Proving Temple's hypothesis for ¹A₁, ³A₁ and ³B₂ in two electrons on charges 1, 3/2, 1 and 1 (60° rhombus, R = 2 bohr)

Two electrons move in the continuum around fixed point charges: X(1), X(2), X(3) and X(4) go round a rhombus of side R, whose angle at X(1) is 60°, where R = 2. In atomic units Ĥ = h₁ + h₂ + 1/r₁₂, with h = −∇²/2 − 1/r_X(1) − (3/2)/r_X(2) − 1/r_X(3) − 1/r_X(4). Energies omit the Coulomb energy among the centres, 2·1/2 + 3·(3/2)/2 + 1/3.464 ≈ 3.539. The point group is C2v, with X(1) at (0, 1.73, −0.11), X(2) at (0, 0, 0.89), X(3) at (0, −1.73, −0.11) and X(4) at (0, 0, −1.11). In each of the sectors ¹A₁ (totally symmetric), ³A₁ and ³B₂ (transforming like y), the levels are E₀ ≤ E₁ ≤ …, with each multiplet counted once. How much repulsion must a bound on E₁ keep for Temple's inequality to bound E₀?

Bounds are rounded outwards (lower ones and ρ down, upper ones up). Gaps and widths come from the printed numbers, and the gaps are rounded up.

For a normalized ψ of K symmetrized correlated Gaussians, λ = ⟨Ĥ⟩ is an upper bound and r = (Ĥ − λ)ψ is the residual. If λ < ρ ≤ E₁, then (Ĥ − E₀)(Ĥ − ρ) ≥ 0, which gives Temple's E₀ ≥ λ − ‖r‖²/(ρ − λ). Even with half its kinetic energy, h is certified to stay above −4.1. So with T the electrons' kinetic energy and any s > 0, Ĥ + c ≥ (T + s)/2 for c = 8.2 + s/2. Dividing the product by Ĥ + c discounts the residual's short wavelengths, and gives the weighted bound E₀ ≥ λ − μ(ρ + c)/(ρ − λ) for a certified μ ≥ 2⟨r|(T + s)⁻¹|r⟩. Both norms are rounded up far enough to cover the rounding of λ.

The states of h below −0.514 are counted by the eigenvalues above 1 of its Birman–Schwinger kernel. Expanding that in 1540 Sturmians, with a bound on the rest, shows that eigenvalue number 29 is at most 0.967, so there are only 28: 12×a₁ + 7×b₂ + 6×b₁ + 3×a₂. Gaussian orbitals |i⟩ approximate those, and 2×b₁ + 4×a₁ + 2×b₂ + a₂ more, marked °, allow for correlation. Bounds on their residuals prove h ≥ Σ eᵢ|i⟩⟨i| − 0.514(1 − P), where P projects on all 37. These are the main ones used below, with their radius about the centre of charge, their mean inverse distance from each kind of centre (which shows where they sit) and their e:

orbital | √⟨r²⟩ | ⟨1/r_X(1)⟩ | ⟨1/r_X(2)⟩ | ⟨1/r_X(4)⟩ | e
1a₁ | 1.28 | 0.56 | 1.31 | 0.66 | −2.7355
2a₁ | 1.66 | 0.52 | 0.87 | 0.98 | −1.9969
1b₂ | 1.94 | 0.78 | 0.55 | 0.52 | −1.9304
3a₁ | 2.27 | 0.70 | 0.52 | 0.63 | −1.4865
4a₁ | 2.9 | 0.38 | 0.49 | 0.43 | −1.1570
2b₂ | 2.7 | 0.43 | 0.46 | 0.43 | −1.0837
5a₁ | 3.0 | 0.36 | 0.45 | 0.41 | −0.9773
6a₁ | 3.5 | 0.31 | 0.39 | 0.44 | −0.9425
3b₂ | 3.9 | 0.36 | 0.33 | 0.31 | −0.8999
7a₁ | 4.7 | 0.30 | 0.29 | 0.28 | −0.7298
13a₁° | 3.5 | 0.53 | 0.65 | 0.54 | −0.3403
8b₂° | 3.2 | 0.73 | 0.54 | 0.51 | −0.3275

Without repulsion a configuration has its bare energy, the sum of its e. A state with an electron outside P is only known to lie above −2.7355 − 0.514 = −3.2495, a ceiling on every bound from these orbitals. Bazley's projection restores part of the repulsion: by Cauchy–Schwarz, 1/r₁₂ is at least the operator that is (Q r₁₂ Q)⁻¹ on a set Q of configurations and 0 elsewhere, so that replacement lowers every level. A bound is set either by an eigenvalue of the matrix inside Q or by something left outside. Q starts from the lowest two configurations. Each later step adds the lowest one outside if that holds the bound down, and otherwise the one that gains most at that step. The first few give a certificate: with their bare energies D on a diagonal and a rounded matrix M ≥ Q r₁₂ Q, completing squares in D + M⁻¹ − x leaves as many negative ones as there are eigenvalues below x. That is done with the exact M⁻¹ and shown rounded, without terms under 0.0005, and rounding M and x can leave it a little below the table's row for the same configurations. The conclusions use each table's last row, and not these short certificates. Each table also shows how far below λ the two bounds on E₀ fall with that ρ, rounded up.

¹A₁ has 16·17/2 (a₁⊗a₁) + 9·10/2 (b₂⊗b₂) + 8·9/2 (b₁⊗b₁) + 4·5/2 (a₂⊗a₂) = 227 configurations. With K = 256 (100 s), λ = −4.7336086, ‖r‖² = 0.0272, s = 2, c = 9.2 and μ = 5.45×10⁻⁶.

added to Q | its bare energy | ρ set by | ρ | ρ − λ | Temple gap | weighted gap
nothing |  | 1a₁ 2a₁ | −4.733 | 0.0006086 | 44.7 | 0.0400019
(1a₁)² | −2.7355 − 2.7355 = −5.4710 | 1a₁ 2a₁ | −4.733 | 0.0006086 | 44.7 | 0.0400019
1a₁ 2a₁ | −2.7355 − 1.9969 = −4.7324 | 1a₁ 3a₁ | −4.222 | 0.5116086 | 0.0532 | 0.0000531
1a₁ 3a₁ | −2.7355 − 1.4865 = −4.2220 | Q's matrix | −4.106 | 0.6276086 | 0.0434 | 0.0000443
2a₁ 3a₁ | −1.9969 − 1.4865 = −3.4834 | Q's matrix | −4.097 | 0.6366086 | 0.0428 | 0.0000437
1a₁ 6a₁ | −2.7355 − 0.9425 = −3.6780 | Q's matrix | −4.088 | 0.6456086 | 0.0422 | 0.0000432
1a₁ 5a₁ | −2.7355 − 0.9773 = −3.7128 | Q's matrix | −4.083 | 0.6506086 | 0.0419 | 0.0000429
all 227 |  | Q's matrix | −4.035 | 0.6986086 | 0.0390 | 0.0000403

Dropping the repulsion already gives ρ > λ. For the first three, with x = −4.107:

rows of M | rows of M⁻¹, to four decimals | diagonal of D + M⁻¹ − x
1.567  −0.291  −0.271 | 0.6722  0.1139  0.0744 | −0.6918
−0.291  1.698  0.030 | 0.1139  0.6084  0.0052 | −0.0170
−0.271  0.030  2.404 | 0.0744  0.0052  0.4243 | 0.3093

The quadratic form is about −0.692(v₁ − 0.165v₂ − 0.107v₃)² + 0.317(v₃ + 0.055v₂)² + 0.0007v₂². Outside Q nothing is below (2a₁)² at −3.9938, so E₁ ≥ −4.107, against the table's −4.106.

³A₁ has 16·15/2 (a₁⊗a₁) + 9·8/2 (b₂⊗b₂) + 8·7/2 (b₁⊗b₁) + 4·3/2 (a₂⊗a₂) = 190 configurations. With K = 256 (110 s), λ = −4.2509348, ‖r‖² = 0.0347, s = 2, c = 9.2 and μ = 7.82×10⁻⁶.

added to Q | its bare energy | ρ set by | ρ | ρ − λ | Temple gap | weighted gap
nothing |  | 1a₁ 3a₁ | −4.222 | 0.0289348 | 1.20 | 0.0013454
1a₁ 2a₁ | −2.7355 − 1.9969 = −4.7324 | 1a₁ 3a₁ | −4.222 | 0.0289348 | 1.20 | 0.0013454
1a₁ 3a₁ | −2.7355 − 1.4865 = −4.2220 | 1a₁ 4a₁ | −3.893 | 0.3579348 | 0.0970 | 0.0001160
1a₁ 4a₁ | −2.7355 − 1.1570 = −3.8925 | Q's matrix | −3.821 | 0.4299348 | 0.0808 | 0.0000979
1a₁ 7a₁ | −2.7355 − 0.7298 = −3.4653 | Q's matrix | −3.816 | 0.4349348 | 0.0798 | 0.0000969
1a₁ 13a₁° | −2.7355 − 0.3403 = −3.0758 | Q's matrix | −3.811 | 0.4399348 | 0.0789 | 0.0000958
1b₂ 8b₂° | −1.9304 − 0.3275 = −2.2579 | Q's matrix | −3.809 | 0.4419348 | 0.0786 | 0.0000954
all 190 |  | Q's matrix | −3.795 | 0.4559348 | 0.0762 | 0.0000928

Dropping the repulsion already gives ρ > λ. For the first three, with x = −3.823:

rows of M | rows of M⁻¹, to four decimals | diagonal of D + M⁻¹ − x
2.29  0.00  −0.13 | 0.4378  −0.0008  0.0195 | −0.4716
0.00  2.50  0.10 | −0.0008  0.4006  −0.0138 | 0.0016
−0.13  0.10  2.92 | 0.0195  −0.0138  0.3438 | 0.2743

The quadratic form is about −0.472(v₁ + 0.002v₂ − 0.041v₃)² + 0.275(v₃ − 0.050v₂)² + 0.0009v₂². Outside Q nothing is below 1a₁ 5a₁ at −3.7128, so E₁ ≥ −3.823, against the table's −3.821.

³B₂ has 16·9 (a₁⊗b₂) + 8·4 (b₁⊗a₂) = 176 configurations. With K = 256 (100 s), λ = −4.2105178, ‖r‖² = 0.0180, s = 2, c = 9.2 and μ = 4.65×10⁻⁶.

added to Q | its bare energy | ρ set by | ρ | ρ − λ | Temple gap | weighted gap
nothing |  | 2a₁ 1b₂ | −3.928 | 0.2825178 | 0.0638 | 0.0000868
1a₁ 1b₂ | −2.7355 − 1.9304 = −4.6659 | 2a₁ 1b₂ | −3.928 | 0.2825178 | 0.0638 | 0.0000868
2a₁ 1b₂ | −1.9969 − 1.9304 = −3.9273 | 1a₁ 2b₂ | −3.820 | 0.3905178 | 0.0461 | 0.0000641
1a₁ 2b₂ | −2.7355 − 1.0837 = −3.8192 | 1a₁ 3b₂ | −3.636 | 0.5745178 | 0.0314 | 0.0000451
1a₁ 3b₂ | −2.7355 − 0.8999 = −3.6354 | Q's matrix | −3.527 | 0.6835178 | 0.0264 | 0.0000386
2a₁ 3b₂ | −1.9969 − 0.8999 = −2.8968 | Q's matrix | −3.522 | 0.6885178 | 0.0262 | 0.0000384
3a₁ 2b₂ | −1.4865 − 1.0837 = −2.5702 | Q's matrix | −3.517 | 0.6935178 | 0.0260 | 0.0000382
all 176 |  | Q's matrix | −3.500 | 0.7105178 | 0.0254 | 0.0000374

Dropping the repulsion already gives ρ > λ. For the first three, with x = −3.53:

rows of M | rows of M⁻¹, to four decimals | diagonal of D + M⁻¹ − x
2.42  −0.15  −0.11 | 0.4155  0.0250  0.0164 | −0.7204
−0.15  2.52  −0.04 | 0.0250  0.3984  0.0066 | 0.0011
−0.11  −0.04  2.84 | 0.0164  0.0066  0.3528 | 0.0636

The quadratic form is about −0.720(v₁ − 0.035v₂ − 0.023v₃)² + 0.0640(v₃ + 0.112v₂)² + 0.0012v₂². Outside Q nothing is below 1a₁ 3b₂ at −3.6354, so E₁ ≥ −3.6354.

Below, E₀ is enclosed by λ and the smallest gap. Separate Ritz calculations bound E₁ from above. The width of E₀'s enclosure is given relative to the ionization energy (the ion's ground energy, from a separate trial function, less this level's upper bound: −2.734 + 4.733 = 1.999 for ¹A₁, −2.734 + 4.250 = 1.516 for ³A₁, −2.734 + 4.210 = 1.476 for ³B₂).

sector | leading configurations of E₀ → E₁ (uncertified) | E₀ | width | E₁ | E₁ − E₀
¹A₁ | (1a₁)² (92%) → 1a₁ 2a₁ (86%) | [−4.7336489, −4.7336086] | 0.0020% | [−4.035, −3.994] | [0.698, 0.740]
³A₁ | 1a₁ 2a₁ (98%) → 1a₁ 3a₁ (97%) | [−4.2510276, −4.2509348] | 0.0061% | [−3.795, −3.780] | [0.455, 0.472]
³B₂ | 1a₁ 1b₂ (98%) → 2a₁ 1b₂ (94%) | [−4.2105552, −4.2105178] | 0.0025% | [−3.5, −3.486] | [0.710, 0.725]

The second Ritz value of ψ's Gaussians, −3.992 in ¹A₁ and −3.778 in ³A₁, is above E₁ and would be a false ρ. The lowest triplet is ³A₁, as the same methods give ³B₂ ≥ −4.2105552, ³B₁ ≥ −3.7555 and ³A₂ ≥ −3.3903.